Onsager's bound for 120 ions in an anisotropic harmonic trap

120 classical point ions move in three dimensions, each of charge q = 1. A pair at distance r has the energy qq′/r, and the trap gives each particle (x² + 4y² + 9z²)/2. Enclose the lowest energy E₀.

Bounds are rounded outwards (lower ones down, upper ones up), and the balanced spring constants down. Gaps come from the printed bounds.

Onsager's idea is to smear each charge over a ball of radius a. By Newton's theorem that can only lower the repulsions, and it adds the self-energy 3q²/(5a). The result is a charged fluid, whose energy is convex in its density, so it can't lie below the fluid's equilibrium.

The fluid. A uniform ellipsoid with charge Q = 120 cancels the trap if its semi-axes have the product 3Q/14 = 180/7 and its depolarizing factors are 1/14, 2/7 and 9/14. The semi-axes X, Y, Z = 7.47799, 2.72297, 1.26284 balance spring constants of 0.99999, 3.99999, 8.99995, just below the true ones, which keeps the bound valid. Its energy is 0.9Q² R_F(X², Y², Z²) = 12960 × 0.2775868 ≈ 3597.525, with Carlson's elliptic integral.

Smearing also raises a particle's trap energy by (7/5)qa². The two costs are least at a³ = (3/14)q, when the ball has the fluid's density, and then total 0.9q²/a. So a = 0.5984, and with the unrounded a each particle costs 1.50399. Subtracting 180.479 gives E₀ ≥ 3417.04.

The best of 300 numerical descents gives 3417.04 ≤ E₀ ≤ 3420.08. Smearing adds 8.594 to each of its second moments Σqx², which the table compares with the fluid's.
axis | fluid's edge | farthest particle | fluid's moment | crystal's | smeared crystal's
x | 7.48 | 6.88 | 1342 | 1334 | 1343
y | 2.72 | 2.26 | 177.9 | 169.1 | 177.7
z | 1.26 | 0.85 | 38.27 | 29.96 | 38.55

Overlapping balls account for 14.9% of the gap (uncertified, from unrounded values): 413 pairs within 1.20, the closest at 0.91. The rest is the smeared crystal's energy above the fluid's. Relative to the correlation energy, 177.4, by which the crystal undercuts the 3597.525 of the fluid, the gap is 1.7%. Other shapes, each at its best size, do no better:
smearing | lower bound | gap
hollow spheres | 3408.0 | 6.8%
Gaussian clouds | 3410.92 | 5.2%

By the virial theorem the trap holds a third of E₀, so in any ground state its energy is between 1139.01 and 1140.03.